Blume–Capel model on the Shastry–Sutherland lattice, with J₁, J₂, J₃, J₅ and D

The infinite Shastry–Sutherland lattice has sites (1,−2), (−2,−1), (2,1), (−1,2), repeated with periods (6,0) and (0,6), with metric R² = x² + y². Each site has a spin S = 0 or ±1, and H = Σ J SᵢSⱼ + Σ D Sᵢ², counting each pair once, with couplings labelled by symmetry class.

class | R² | example | pairs per site
1 | 8 | (4,−1) to (2,1) | 1/2
2 | 10 | (2,1) to (−1,2) | 2
3 | 20 | (−2,−1) to (2,1) | 1
5 | 34 | (1,−2) to (−4,1) | 2

Bound the ground-state energy per site, E₀, for (J₁, J₂, J₃, J₅, D) = (3, 1, 1, −1, 2), (10, 4, 1, −1, 5) and (12, 5, 11, 11, 5).

With spatial averages Q = ⟨S²⟩ and C = ⟨SᵢSⱼ⟩, the energy per site is E = (1/2)J₁C₁ + 2J₂C₂ + J₃C₃ + 2J₅C₅ + DQ. An inequality that holds in every state of a small cluster can be averaged over all the cluster's symmetry images. That makes it a linear constraint on these moments in any configuration, periodic or not. Below, a, b, c, … are the values on a cluster's sites, in order, and brackets give the classes of their pairs. Each step adds a constraint that the last optimum violates, and minimizes E again. The steps were picked from a wider search, with the final certificate known.

For (3, 1, 1, −1, 2), E = 2Q + (3/2)C₁ + 2C₂ + C₃ − 2C₅. Term by term, E ≥ −13/2 at the moments (Q, C₁, C₂, C₃, C₅) = (0, −1, −1, −1, 1).
On the pair a (1,−2), b (−4,1) [in class 5], the integer N = b−a has ⟨N⟩ = 0 and ⟨N²⟩ = 2Q − 2C₅, so N(N−1) ≥ 0 gives L₁ = Q − C₅ ≥ 0. It was −1 at the last optimum; now linear programming gives E ≥ −9/2 at (0, −1, −1, −1, 0).
On (4,−1), (2,1) [in class 1], a² + b² + 2ab ≥ 0 in all 3² states, so L₂ = Q + C₁ ≥ 0. It was −1, but (1, −1, −1, −1, 1) still reaches −9/2.
On the triangle a (4,−1), b (−1,2), c (1,4) [bc in class 1; ab, ac in 5], (b+c−2a)(b+c−2a−1) ≥ 0 gives L₃ = 3Q + C₁ − 4C₅ ≥ 0. It was −2; now E ≥ −7/2 at (1, −1, −1, −1, 1/2).
On (2,1), (−1,2), (1,4) [bc in 1; ab, ac in 2], 2a² + b² + c² + 3ab + 3ac + 2bc ≥ 0 in all 3³ states, so L₄ = 2Q + C₁ + 3C₂ ≥ 0. It was −2; now E ≥ −13/6 at (1, −1, −1/3, −1, 1/2).
On the sites of L₃, −ab − ac + bc ≥ −1 in all 3³ states, so L₅ = 1 + C₁ − 2C₅ ≥ 0. It was −1; now E ≥ −19/12 at (1/2, −1/2, −1/6, −1, 1/4).
On (1,−2), (2,1), (−1,2) [ab, bc in 2; ac in 3], a² + c² + ab + 2ac + bc ≥ 0 in all 3³ states, so L₆ = Q + C₂ + C₃ ≥ 0. It was −2/3; now E ≥ −11/12 at (1/2, −1/2, −1/6, −1/3, 1/4).
On the sites of L₃, b² + c² − ab − ac + 2bc ≥ 0 in all 3³ states, so L₇ = Q + C₁ − C₅ ≥ 0. It was −1/4; now E ≥ −5/6 at (3/5, −1/5, −1/3, −4/15, 2/5).
On the square a (1,−2), b (−2,−1), c (2,1), d (−1,2), add these lines, whose means follow the arrows:
  a² + b² + c² + d² → 4Q
  2(ab + ac + bd + cd) → 8C₂
  2(ad + bc) → 4C₃
Over 3⁴ states the least sum is 0, so L₈ = Q + 2C₂ + C₃ ≥ 0. It was −1/3; now E ≥ −1/2 at (3/5, −1/5, −1/3, 1/15, 2/5).
The certificate is E + 1/2 = (1/2)L₅ + L₇ + L₈, in which no term is negative. From above, a search of periodic cells suggests S = −1 where x ≡ 2 mod 3; otherwise S = +1 (4-site cell). Per cell SᵢSⱼ sums to −2 over 2, 0 over 8, −4 over 4 and 0 over 8 pairs, and the moments are (1, −1, 0, −1, 0), so E₀ = −1/2.
Relative to the ordering energy (a uniformly random configuration’s energy minus this one’s), 4/3 + 1/2 = 11/6, the gap went 327%, 218%, 218%, 164%, 91%, 59%, 23%, 18%, 0, and dropping one constraint reopens it to 18% (L₅), 14% (L₇) or 18% (L₈).

For (10, 4, 1, −1, 5), E = 5Q + 5C₁ + 8C₂ + C₃ − 2C₅. With L₁ to L₈, E ≥ −3 at (1, −1, −1/3, −1/3, 0).
On the sites of L₄, b² + c² + ab + ac + 2bc ≥ 0 in all 3³ states, so L₉ = Q + C₁ + C₂ ≥ 0. It was −1/3; now E ≥ −2 at (1, −1/2, −1/2, 0, 1/4).
On a (1,−2), b (4,−1), c (2,1), d (−1,2), e (5,2), f (1,4), add:
  3c² + a² + b² + d² + e² + f² → 8Q
  5bc + 3df → 8C₁
  4(ac + cd + ce + cf) + 3(ab + be) → 22C₂
  2(ad + ef) → 4C₃
Over 3⁶ states the least sum is −4, so L₁₀ = 2 + 4Q + 4C₁ + 11C₂ + 2C₃ ≥ 0. It was −3/2; now E ≥ −3/2 at (2/3, −1/3, −1/3, 1/6, 1/3).
On a (−1,−4), b (4,−1), c (2,1), d (−1,2), e (1,4), add:
  2(d² + e²) + b² + c² → 6Q
  4de → 4C₁
  2(cd + ce) → 4C₂
  −(ab + ac) − 2(bd + be) → −6C₅
Over 3⁵ states the least sum is 0, so L₁₁ = 3Q + 2C₁ + 2C₂ − 3C₅ ≥ 0. It was −1/3; now E ≥ −11/8 at (3/4, −1/2, −1/4, −1/8, 1/4).
The certificate is E + 11/8 = (3/8)L₅ + (1/8)L₇ + (7/4)L₉ + (1/2)L₁₀ + (3/8)L₁₁. Take S = 0 where y ≡ 1, 5 mod 12; S = −1 for 2, 7, 10; otherwise S = +1 (8-site cell). Per cell SᵢSⱼ sums to −2 over 4, −4 over 16, −1 over 8 and 4 over 16 pairs, which matches the optimum, so E₀ = −11/8.
Relative to the ordering energy, 10/3 + 11/8 = 113/24, the gap went 35%, 13%, 2.7%, 0, and dropping one constraint reopens it to 2.7% (L₅), 0.13% (L₇), 9.7% (L₉), 13% (L₁₀) or 2.7% (L₁₁). For general couplings the multipliers are (2J₁ + 4J₂ − 7J₃ − 4J₅ − 6D)/8 on L₅, (2J₁ − 20J₂ + 35J₃ + 4J₅ + 6D)/8 on L₇, (2J₁ + 4J₂ − 15J₃ + 4J₅ − 2D)/4 on L₉, J₃/2 on L₁₀ and (4J₂ + 2D − 2J₁ − 7J₃ − 4J₅)/8 on L₁₁. Varying J₃ alone, the proof holds for 34/35 ≤ J₃ ≤ 10/7. Above 10/7 the structure is beaten by S = −1 where x ≡ 2 mod 3; otherwise S = +1 (4-site cell), with moments (1, −1, 0, −1, 0).

For (12, 5, 11, 11, 5), E = 5Q + 6C₁ + 10C₂ + 11C₃ + 22C₅. With L₁ to L₁₁, E ≥ −34 at (1, −1, 0, −1, −1).
On (−2,−1), (2,1), (1,4) [bc in 2; ab in 3; ac in 5], ab + ac + bc ≥ −1 in all 3³ states, so L₁₂ = 1 + C₂ + C₃ + C₅ ≥ 0. It was −1; now E ≥ −24 at (1, −1, 1, −1, −1).
On the sites of L₃, ab + ac + bc ≥ −1 in all 3³ states, so L₁₃ = 1 + C₁ + 2C₅ ≥ 0. It was −2; now E ≥ −17 at (0, 1, 1, −1, −1).
On the sites of L₁₂, a² + c² + ab + 2ac + bc ≥ 0 in all 3³ states, so L₁₄ = 2Q + C₂ + C₃ + 2C₅ ≥ 0. It was −2; now E ≥ −41/3 at (2/3, −1/3, 1/3, −1, −1/3).
On the sites of L₁₂, a² + b² + 2ab + ac + bc ≥ 0 in all 3³ states, so L₁₅ = 2Q + C₂ + 2C₃ + C₅ ≥ 0. It was −2/3; now E ≥ −90/7 at (5/7, −1/7, −1/7, −3/7, −3/7).
On a (1,−2), b (4,−1), c (−4,1), d (−1,2), e (5,2), f (1,4), g (−2,5), k (2,7), add:
  2(d² + f² + g²) + c² + k² → 8Q
  4df → 4C₁
  4(dg + fg) + 2(cd + fk) → 12C₂
  3(cg + gk) + ad + ef → 8C₃
  3(cf + dk) + 2(bd + bf) + ac + ek → 12C₅
Over 3⁸ states the least sum is −4, so L₁₆ = 1 + 2Q + C₁ + 3C₂ + 2C₃ + 3C₅ ≥ 0. It was −2/7; now E ≥ −51/4 at (3/4, 0, 0, −1/2, −1/2).
On a (1,−2), b (−2,−1), c (4,−1), d (2,1), e (−1,2), f (1,4), g (4,5), add:
  2(b² + d² + f²) + a² + e² + g² → 9Q
  cd → C₁
  4df + ac + de − 2(ab + ad) → 2C₂
  4bd + 2(ae + dg) → 8C₃
  5bf + 2(ce + eg) + cf → 10C₅
  bc + cg − 2af → 0, in a further class 6, with R² = 36
Over 3⁷ states the least sum is −2, so L₁₇ = 2 + 9Q + C₁ + 2C₂ + 8C₃ + 10C₅ ≥ 0. It was −1/4; now E ≥ −38/3 at (25/33, 1/33, −1/33, −5/11, −17/33).
The certificate is E + 38/3 = (19/3)L₁₂ + (14/3)L₁₃ + L₁₆ + (1/3)L₁₇. Take S = 0 where y ≡ 1, 8 mod 15; S = −1 for 2, 4, 10, 11; otherwise S = +1 (20-site cell). Per cell SᵢSⱼ sums to 2 over 10, −8 over 40, −4 over 20 and −24 over 40 pairs, and the moments are (4/5, 1/5, −1/5, −1/5, −3/5), so −38/3 ≤ E₀ ≤ −61/5. The gap, (1/3)·(7/5) = 7/15, comes from L₁₇ = 7/5. The search did not close it.
Relative to the ordering energy, 10/3 + 61/5 = 233/15, the gap went 140%, 76%, 31%, 9.4%, 4.2%, 3.5%, 3.0%, and dropping one constraint widens it to 16% (L₁₂), 51% (L₁₃), 4.2% (L₁₆) or 3.5% (L₁₇). The simpler choice of S = −1 where x ≡ 2 mod 3; otherwise S = +1 (4-site cell) has moments (1, −1, 0, −1, 0), so the certificate's nonzero term is L₁₇ = 2, and it lies (1/3)·2 = 2/3 above the lower bound.

The searches whose results were kept took 0.9 s.